Error bounds on the quadrupole moment Θ_zz of NiF

NiF has a bond of 1.76 Å, with z pointing from Ni to F. Ĥ is the Coulomb Hamiltonian of 5 electrons (32 more are frozen) in 11 orbitals: 4π³ 9σ² of Hartree–Fock (ROHF) in def2-TZVP, and the 8 virtual combinations with the largest summed exchange integrals with them. Its rounded integrals define a finite-basis problem, not the continuum one. Energies are in mEh, with totals counted from E(ROHF) = −1606.289 Eh. The spin-averaged Fock levels are 4π −436/−71, 9σ −411 (73% on Ni), 10σ 3227, 5π 3272/3504, 11σ 5930, 6π 6001/6075 and 2δ 6091/6092. Percentages are uncertified weights of orbitals on atoms and, below, of vectors in excitations i → a of the ROHF determinant (only the largest are listed).

ψ is the lowest of 1365 ²B₁ states (in C₂v), and A is the quadrupole moment Θ_zz, ½Σq(3z² − r²) over all charges q, about the centre of nuclear charge (in ea₀²). Operators are projected on these states. Enclose ⟨A⟩ in ψ from the means E, a and standard deviations σ, Δ of Ĥ, A in trial states φ: configuration interaction truncated by excitation rank. A sharp floor under the second level may be used. Bounds are rounded outwards. Widths are taken from the printed bounds; other table entries, intermediate steps and diagnostics use unrounded values.

As an exception, ratios quoted in the text come from the printed numbers. Bounds on sin θ are rounded up, and the worst-case cos θ down.

The one-electron matrix of A has the rounded eigenvalues −3.27, −2.26, −1.68, …, −0.63, −0.48, −0.27, and the nuclei and frozen electrons add 8.21. Filling the unrounded ones from either end with 3 up spins and 2 down spins gives A₋ = −4.6 ≤ A ≤ A₊ = 6.1. Shell by shell, ROHF gives 8.215 (nuclei and frozen electrons) − 3×2.331 (4π) − 2×2.019 (9σ) ≈ −2.82. The determinant's Δ² = 2×0.563² (9σ → 11σ) + 2×0.547² (4π → 5π) + 2×0.524² (4π → 6π) + 0.615² (4π → 6π) + 0.268² (4π → 5π) + 2×0.181² (9σ → 2δ) + … ≈ 1.52², and its σ² = 606² is 31% 4π 9σ → 10σ 5π, 17% 4π² → 5π² and 14% 4π 9σ → 11σ 6π. The second ²B₁ level (91% 9σ → 10σ), rounded down, is β = 2913. A verified Cholesky factorization of Ĥ − β plus a rank-one term proves that only ψ lies below it (this step needs the whole matrix, and is not timed below).

Write ψ = φ cos θ + χ sin θ, with χ ⊥ φ. Any admixture of levels above β adds to the spread of φ's energy, so (Temple, Eckart) tan θ ≤ σ/(β − E), which for CIS is 605.9/(2913 + 0.1): at worst, sin θ = 0.2037 and cos θ = 0.9790. If B ⪰ 0 has mean b in φ, Cauchy–Schwarz gives ⟨B⟩ ≥ ⟨ψ|B|φ⟩²/b ≥ (b cos θ − Δ sin θ)²/b for a positive bracket (Weinhold). Here a = −2.82 and Δ = 1.521. For B = A + 4.6 the bracket is 1.78×0.9790 − 1.521×0.2037 = 1.43, so ⟨A⟩ ≥ −4.6 + 1.43²/1.78 ≈ −3.5. For B = 6.1 − A the bracket is 8.92×0.9790 − 1.521×0.2037 = 8.42, so ⟨A⟩ ≤ 6.1 − 8.42²/8.92 ≈ −1.8.

The same steps for each trial state, with the milliseconds taken to find it, give:
φ | dimension | ms | E | σ | a | Δ | sin θ ≤ | lower | upper
ROHF | 1 | <0.1 | 0.0 | 606 | −2.82 | 1.52 | 0.204 | −3.5 | −1.8
CIS | 13 | 0.3 | −0.1 | 606 | −2.82 | 1.52 | 0.204 | −3.5 | −1.8
CISD | 125 | 1 | −41.8 | 53.4 | −2.80 | 1.49 | 0.0181 | −2.86 | −2.74
CISDT | 533 | 18 | −41.9 | 44.2 | −2.801 | 1.49 | 0.0150 | −2.846 | −2.754
CISDTQ | 1113 | 160 | −42.0 | 3.00 | −2.8008 | 1.49 | 0.00102 | −2.8039 | −2.7977

The ROHF value, −2.81726, is first excluded by CISDTQ, and that proves that correlation in this space raises ⟨A⟩ by 0.0133 to 0.0196 ea₀². ⟨A⟩ is negative, as ROHF is the first to prove. The width at CISDTQ is 38% of 0.0165, the distance from ROHF's −2.8173 to the uncertified true −2.8008.

Diagonalization (uncertified) gives E₀ = −42.00 and ⟨A⟩ = −2.80078, and locates the slack. For some of the trial states, the table compares the bound on sin θ that an exact E₀ would allow with the true value, and then shows what the error χ is made of and how much it changes ⟨A⟩:
φ | E − E₀ | Eckart's √((E − E₀)/(β − E₀)) | true sin θ | χ | unsigned cosine of χ and (A − a)φ | linear term, sin 2θ ⟨χ, Aφ⟩ | ⟨A⟩ − a
CIS | 42 | 0.12 | 0.071 | 99% doubles | 0.014 | 0.0031 | 0.016
CISD | 0.20 | 0.0083 | 0.0039 | 57% quadruples | 0.034 | −0.00040 | −0.00031
CISDT | 0.13 | 0.0067 | 0.0030 | 99% quadruples | 0.017 | 0.00015 | 0.00019
CISDTQ | 0.00054 | 0.00043 | 0.00018 | 99.6% 5-fold excitations | 0.0029 | −1.6×10⁻⁶ | −1.3×10⁻⁶

At CISD, the bound on sin θ is 4.6 times the truth: it allows for an error only 2950 above E₀, while the root-mean-square excitation is 13600. For CISD, (A − a)φ is 98% singles and χ mainly quadruples, and taking the two as parallel overstates the linear term 29-fold.

With CISDTQ's sin θ ≤ 0.00102, other observables are bounded too:
observable | range | ROHF | a | Δ | lower | upper
dipole moment μ_z, Σqz over all charges q, about the centre of nuclear charge (in D) | [−8.2, 6.6] | −6.4478 | −6.4268 | 1.64 | −6.4302 | −6.4234
kinetic energy, ½Σp² over the 5 active electrons (in Eh) | [14, 98.9] | 35.658 | 35.818 | 14.9 | 35.787 | 35.848

Varying Ni–F, with new orbitals, CISDTQ gives:
Ni–F | β − E | σ | sin θ ≤ | range | a | Δ | lower | upper
1.50 Å | 2591 | 3.64 | 0.00141 | [−3.28, 5.72] | −0.7011 | 1.58 | −0.7056 | −0.6966
1.76 Å | 2955 | 3.00 | 0.00102 | [−4.6, 6.1] | −2.8008 | 1.49 | −2.8039 | −2.7977
1.90 Å | 2784 | 1.60 | 0.000575 | [−7.1, 9.7] | −3.7926 | 1.93 | −3.7948 | −3.7903
2.10 Å | 2135 | 0.964 | 0.000452 | [−26.3, 20.9] | −5.2601 | 4.17 | −5.2639 | −5.2563

So ⟨A⟩ falls at each step from 1.50 Å to 2.10 Å.